A self-gravitating Bose mixture of 10 + 2 particles with masses 1 and 5

In the 3D continuum (ħ = 1), 10 bosons A of mass 1 and 2 bosons B of mass 5 attract through −g/r, with g = 1 for AA, 25 for BB and 5 for AB. Bound the lowest energy E at zero total momentum.

Final and intermediate bounds are rounded outwards (lower ones down, upper ones up). Gaps come from the printed bounds.

1. Sharing the kinetic energy. Give like pairs k = (pᵢ − pⱼ)/2, and unlike ones, with i in A, k = xpᵢ − ypⱼ, where x + y = 1. Each k is conjugate to its pair's separation, so if the kinetic energy is Σ ak², H is a sum of hydrogen atoms, each at least −g²/(4a). Let S and S′ be each species' sum of p², and ±Q its total momentum. Then Σ k² is (10S − Q²)/4 over AA, (2S′ − Q²)/4 over BB, and 2x²S + 10y²S′ + 2xyQ² over AB. Matching the kinetic energy fixes the three a. The best x below comes from a scan.
x = 5/6: 0.1(10S − Q²)/4 + 0.1(2S′ − Q²)/4 + 0.18(25S/18 + 5S′/18 + 5Q²/18) = S/2 + S′/10,
so E ≥ −(45·1²/0.1 + 25²/0.1 + 20·5²/0.18)/4 = −21325/9 ≥ −2370.
x = 0.895: (8287/201640)(10S − Q²)/4 + (29303/201640)(2S′ − Q²)/4 + (1250/5041)(1.60205S + 0.11025S′ + 0.18795Q²) = S/2 + S′/10,
so E ≥ −(45·1²/(8287/201640) + 25²/(29303/201640) + 20·5²/(1250/5041))/4 ≥ −1854.

2. Local energy. For ψ > 0, E is at least the least Hψ/ψ (Barta). Take a product of e^(−cr) over pairs, with c = μg and μ the reduced mass. Every 1/r cancels, each pair leaves −c²/(2μ), and each angle leaves −w cos θ, with w the product of the corner's two c over its mass. Maximize each triangle's three angles together. With unit vectors eᵢ along the opposite sides, taken round the triangle, Σ wᵢ cos θᵢ = w₁w₂w₃(Σ 1/wᵢ² − |Σ eᵢ/wᵢ|²)/2. Drop the square, unless one 1/w outweighs the other two: then the maximum is on a line, the two larger w less the smallest. Here c = 1/2 for AA, 125/2 for BB and 25/6 for AB, and the pairs leave −45·(1/4) − 3125/4 − 20·(125/12) = −6005/6.
120 triangles AAA: w = 1/4, 1/4, 1/4 give at most 3·(1/4)/2 = 0.375
90 triangles AAB: w = 25/12, 25/12, 125/36 give at most ((125/36)·(25/12)/(25/12) + (125/36)·(25/12)/(25/12) + (25/12)·(25/12)/(125/36))/2 ≤ 4.098
Ten triangles ABB: w = 625/36, 625/12, 625/12 give at most 625/12 + 625/12 − 625/36 ≤ 86.81
So E ≥ −6005/6 − 120·0.375 − 90·4.098 − 10·86.81 ≥ −2283.

3. Product states. Any state bounds E from above, by −V²/(4T) after the best dilation, where V is its attraction and T its kinetic energy less the centre of mass's. N particles of mass m add N(1/m − 1/20)⟨p²⟩/2 to T. Clouds from e^(−ar) and e^(−br) have ⟨1/r₁₂⟩ = ab(a² + 3ab + b²)/(a + b)³, which is 5a/8 at a = b. For e^(−ar²/2) and e^(−br²/2) it's 2√(ab/(π(a + b))). T is 19/4 of an A's ⟨p²⟩ plus 0.15 of a B's.
With A in e^(−r) and B in e^(−5r), T = 19/4 + 0.15·25 = 17/2 and V = 45·5·1/8 + 25·5·5/8 + 100·5·(1² + 3·5 + 5²)/6³ ≥ 201.15. So E ≤ −201.15²/(4·(17/2)) ≤ −1190.
With A in e^(−r²/2) and B in e^(−11r²), T = 1.5·(19/4 + 0.15·22) = 12.075 and V = (2/√π)(45·√(1/2) + 25·√11 + 100·√(22/23)) ≥ 239.82. So E ≤ −239.82²/(4·12.075) ≤ −1190.

Result: −1854 ≤ E ≤ −1190. Relative to the trial state's total binding, 1190, the gaps are 99.2% (shared kinetic energy at x = 5/6), 55.8% (shared kinetic energy at x = 0.895) and 91.8% (local energy). Alone, each species' energy is at least −N²(N − 1)mg²/16 (Hall–Post), or −225/4 − 3125/4 in all, so mixing gains at least 352.

Second case. 10 bosons A of mass 1 and 2 bosons B of mass 5 attract through −g/r, with g = 1 for AA, 1 for BB and 1 for AB.

1. Sharing the kinetic energy.
x = 5/6: 0.1(10S − Q²)/4 + 0.1(2S′ − Q²)/4 + 0.18(25S/18 + 5S′/18 + 5Q²/18) = S/2 + S′/10,
so E ≥ −(45·1²/0.1 + 1²/0.1 + 20·1²/0.18)/4 = −1285/9 ≥ −142.8.
x = 3/4: 0.14375(10S − Q²)/4 + (7/160)(2S′ − Q²)/4 + (1/8)(9S/8 + 5S′/8 + 3Q²/8) = S/2 + S′/10,
so E ≥ −(45·1²/0.14375 + 1²/(7/160) + 20·1²/(1/8))/4 = −19960/161 ≥ −124.0.

2. Local energy. Here c = 1/2 for AA, 5/2 for BB and 5/6 for AB, and the pairs leave −45·(1/4) − 5/4 − 20·(5/12) = −125/6.
120 triangles AAA: w = 1/4, 1/4, 1/4 give at most 3·(1/4)/2 = 0.375
90 triangles AAB: w = 5/12, 5/12, 5/36 give at most 5/12 + 5/12 − 5/36 ≤ 0.6945
Ten triangles ABB: w = 25/36, 5/12, 5/12 give at most ((25/36)·(5/12)/(5/12) + (25/36)·(5/12)/(5/12) + (5/12)·(5/12)/(25/36))/2 ≤ 0.8195
So E ≥ −125/6 − 120·0.375 − 90·0.6945 − 10·0.8195 = −2048/15 ≥ −136.6.

3. Product states. T is 19/4 of an A's ⟨p²⟩ plus 0.15 of a B's.
With A in e^(−r) and B in e^(−2r), T = 19/4 + 0.15·4 = 5.35 and V = 45·5·1/8 + 5·2/8 + 20·2·(1² + 3·2 + 2²)/3³ ≥ 45.671. So E ≤ −45.671²/(4·5.35) ≤ −97.4.
With A in e^(−r²) and B in e^(−7r²/2), T = 1.5·((19/4)·2 + 0.15·7) = 15.825 and V = (2/√π)(45·√1 + √(7/2) + 20·√(14/9)) ≥ 81.034. So E ≤ −81.034²/(4·15.825) ≤ −103.7.

Result: −124.0 ≤ E ≤ −103.7. Relative to the trial state's total binding, 103.7, the gaps are 37.7% (shared kinetic energy at x = 5/6), 19.6% (shared kinetic energy at x = 3/4) and 31.7% (local energy). Alone, each species' energy is at least −N²(N − 1)mg²/16 (Hall–Post), or −225/4 − 5/4 in all, so mixing gains at least 46.2.

Third case. 10 bosons A of mass 1 and 2 bosons B of mass 5 attract through −g/r, with g = 2 for AA, 1 for BB and 1 for AB.

1. Sharing the kinetic energy.
x = 5/6: 0.1(10S − Q²)/4 + 0.1(2S′ − Q²)/4 + 0.18(25S/18 + 5S′/18 + 5Q²/18) = S/2 + S′/10,
so E ≥ −(45·2²/0.1 + 1²/0.1 + 20·1²/0.18)/4 = −8645/18 ≥ −480.3.
x = 0.71: (18287/116640)(10S − Q²)/4 + (2303/116640)(2S′ − Q²)/4 + (625/5832)(1.0082S + 0.841S′ + 0.4118Q²) = S/2 + S′/10,
so E ≥ −(45·2²/(18287/116640) + 1²/(2303/116640) + 20·1²/(625/5832))/4 ≥ −346.4.

2. Local energy. Here c = 1 for AA, 5/2 for BB and 5/6 for AB, and the pairs leave −45 − 5/4 − 20·(5/12) = −655/12.
120 triangles AAA: w = 1, 1, 1 give at most 3·1/2 = 1.5
90 triangles AAB: w = 5/6, 5/6, 5/36 give at most 5/6 + 5/6 − 5/36 ≤ 1.528
Ten triangles ABB: w = 25/36, 5/12, 5/12 give at most ((25/36)·(5/12)/(5/12) + (25/36)·(5/12)/(5/12) + (5/12)·(5/12)/(25/36))/2 ≤ 0.8195
So E ≥ −655/12 − 120·1.5 − 90·1.528 − 10·0.8195 ≥ −380.3.

3. Product states. T is 19/4 of an A's ⟨p²⟩ plus 0.15 of a B's.
With A in e^(−3r) and B in e^(−5r), T = (19/4)·9 + 0.15·25 = 93/2 and V = 90·5·3/8 + 5·5/8 + 20·3·5·(3² + 3·3·5 + 5²)/8³ ≥ 218.16. So E ≤ −218.16²/(4·(93/2)) ≤ −255.8.
With A in e^(−r²) and B in e^(−5r²/2), T = 1.5·((19/4)·2 + 0.15·5) = 123/8 and V = (2/√π)(90·√1 + √(5/2) + 20·√(10/7)) ≥ 130.31. So E ≤ −130.31²/(4·(123/8)) ≤ −276.1.

Result: −346.4 ≤ E ≤ −276.1. Relative to the trial state's total binding, 276.1, the gaps are 74.0% (shared kinetic energy at x = 5/6), 25.5% (shared kinetic energy at x = 0.71) and 37.7% (local energy). Alone, each species' energy is at least −N²(N − 1)mg²/16 (Hall–Post), or −225 − 5/4 in all, so mixing gains at least 49.8.